Entropy of a four-state model with exclusions up to second neighbours on the square lattice

Each site of the infinite square lattice is in one of the states a, b, c, d. Nearest neighbours may not form the pairs ad, bc, cc or dd, and diagonal neighbours may not form the pairs aa, ac, cd or dd, in either order. All allowed configurations have weight 1. Bound κ = lim Z^(1/N), where Z sums these weights on a rectangle of N sites with free boundaries. The entropy per site is ln κ.

Bounds are rounded outwards (lower ones down, upper ones up), and the gaps between them come from the printed numbers.

Let λₙ and μₙ be the growth factors of Z per row on an open strip and on a cylinder, with rows of n sites. Building Z column by column instead uses a matrix S that is symmetric, because the weights are mirror symmetric. Rayleigh's principle for S, with half of a strip as trial vector, gives κ^(n−m) ≥ λₙ/λₘ for odd m < n, and tr Sⁿ gives κⁿ ≤ μₙ for even n (Calkin–Wilf).

Each growth factor is the top eigenvalue of a transfer matrix T. Rows equivalent under spatial symmetry form one class. Entry (i, j) sums the weights of all rows of class j that can follow one of class i. Rows that are forbidden, or that nothing can follow, are left out.

Strip of 1, on a, b, c, d: T = [1 1 1 0; 1 1 0 1; 1 0 0 1; 0 1 1 0] has the characteristic factor x² − 3x + 1, so λ₁ = (3 + √5)/2 ≈ 2.6180.
Strip of 2, on aa, ab, ac, bb, bd, cd: T = [0 0 0 1 0 0; 0 1 0 1 1 1; 0 0 0 0 1 1; 1 2 0 1 2 0; 0 1 1 1 0 0; 0 1 1 0 0 0] maps (16, 39, 12, 58, 30, 14) to (58, 141, 44, 212, 109, 51), so 141/39 ≤ λ₂ ≤ 44/12. Numerically, λ₂ ≈ 3.6367. Closing it changes nothing, so μ₂ = λ₂.
Strip of 3, on aaa, aab, aac, aba, abb, abd, aca, bab, bac, bbb, bbd, bdb, bdc, cac, cdc, dbd, dcd: T = [0 0 0 0 0 0 0 0 0 1 0 0 0 0 0 0 0; 0 0 0 0 0 0 0 0 0 1 1 0 0 0 0 0 0; 0 0 0 0 0 0 0 0 0 0 1 0 0 0 0 0 0; 0 0 0 1 2 0 0 0 0 1 0 1 2 0 1 0 0; 0 0 0 1 2 1 0 0 0 1 1 1 1 0 0 0 0; 0 0 0 0 1 0 0 0 0 1 0 0 0 0 0 0 0; 0 0 0 0 0 0 0 0 0 0 0 1 2 0 1 0 0; 0 0 0 0 0 0 0 1 0 1 2 0 0 0 0 1 1; 0 0 0 0 0 0 0 0 0 0 1 0 0 0 0 1 1; 1 2 0 1 2 2 0 1 0 1 2 1 0 0 0 1 0; 0 1 1 0 1 0 0 1 1 1 1 0 0 0 0 0 0; 0 0 0 1 2 0 1 0 0 1 0 0 0 0 0 0 0; 0 0 0 1 1 0 1 0 0 0 0 0 0 0 0 0 0; 0 0 0 0 0 0 0 0 0 0 0 0 0 0 0 1 1; 0 0 0 1 0 0 1 0 0 0 0 0 0 0 0 0 0; 0 0 0 0 0 0 0 1 2 1 0 0 0 1 0 0 0; 0 0 0 0 0 0 0 1 2 0 0 0 0 1 0 0 0] maps (46, 68, 22, 193, 211, 79, 51, 128, 40, 295, 141, 150, 71, 18, 38, 81, 35) to (295, 436, 141, 1240, 1351, 506, 330, 821, 257, 1891, 905, 961, 455, 116, 244, 521, 226), so 1351/211 ≤ λ₃ ≤ 330/51. Numerically, λ₃ ≈ 6.4119.
Cylinder of 3, on aaa, aab, aac, abb, bbb, bbd: T = [0 0 0 0 1 0; 0 0 0 0 1 1; 0 0 0 0 0 1; 0 0 0 1 1 2; 1 3 0 3 1 3; 0 1 1 2 1 0] maps (2, 3, 1, 5, 10, 5) to (10, 15, 5, 25, 51, 24), so 24/5 ≤ μ₃ ≤ 51/10. Numerically, μ₃ ≈ 4.9847.
Cylinder of 4, on aaaa, aaab, aaac, aabb, abab, abac, abbb, abdb, acac, bbbb, bbbd, bdbd, bdcd, cdcd: T = [0 0 0 0 0 0 0 0 0 1 0 0 0 0; 0 0 0 0 0 0 0 0 0 1 1 0 0 0; 0 0 0 0 0 0 0 0 0 0 1 0 0 0; 0 0 0 0 0 0 0 0 0 1 2 0 0 0; 0 0 0 0 1 0 2 0 0 1 2 1 2 1; 0 0 0 0 0 0 0 0 0 0 1 1 2 1; 0 0 0 0 1 0 2 1 0 1 3 1 1 0; 0 0 0 0 0 0 1 0 0 1 0 0 0 0; 0 0 0 0 0 0 0 0 0 0 0 1 2 1; 1 4 0 4 2 0 4 4 0 1 4 2 0 0; 0 1 1 2 1 1 3 0 0 1 1 0 0 0; 0 0 0 0 1 2 2 0 1 1 0 0 0 0; 0 0 0 0 1 2 1 0 1 0 0 0 0 0; 0 0 0 0 1 2 0 0 1 0 0 0 0 0] maps (27, 40, 13, 53, 113, 32, 124, 41, 19, 241, 116, 77, 36, 22) to (241, 357, 116, 473, 1005, 287, 1104, 365, 171, 2144, 1033, 685, 320, 196), so 320/36 ≤ μ₄ ≤ 171/19. Numerically, μ₄ ≈ 8.9034.

Each eigenvalue lies between a Rayleigh quotient and the largest ratio (Tv)ᵢ/vᵢ of a positive vector (Collatz–Wielandt), and what follows uses those enclosures unrounded, or the exact values. The table takes the best m, and gives the least gap so far in ln κ over the entropy, Δ ≈ 0.534 per site. The time at n = 5 includes finding μ₅.
n | m | κ ≥ | κ ≤ | gap/Δ | time
2 | 1 | 1.3890 | 1.9071 | 59% | <0.01 s
3 | 1 | 1.5649 | – | 37% | <0.01 s
4 | 3 | 1.6749 | 1.7274 | 5.8% | <0.01 s
5 | 3 | 1.6964 | – | 3.4% | 0.01 s
6 | 5 | 1.6994 | 1.7090 | 1.1% | 0.04 s
7 | 5 | 1.7037 | – | 0.58% | 0.04 s
8 | 7 | 1.70419 | 1.70618 | 0.22% | 1 s
9 | 7 | 1.7051 | – | 0.12% | 1 s

Parity matters here: λ₃/λ₂ = 1.763 exceeds κ. The trial vector may also weight the states a, b, c, d along each side of the strip: (1, 2, 0, 1) lifts √(λ₃/λ₁) from 1.5649 to 1.6981, and (1, 2, 1, 1) lifts √(λ₅/λ₃) from 1.69640 to 1.70534.

Altogether 1.70534 ≤ κ ≤ 1.70618, so 0.53376 ≤ ln κ ≤ 0.53426. With activities exp(∓0.1) for state a, μ₈ gives κ ≤ 1.67879 and κ ≤ 1.73548. By convexity, with κ ≥ 1.70534, its share ρ of the sites obeys 0.156 ≤ ρ ≤ 0.176.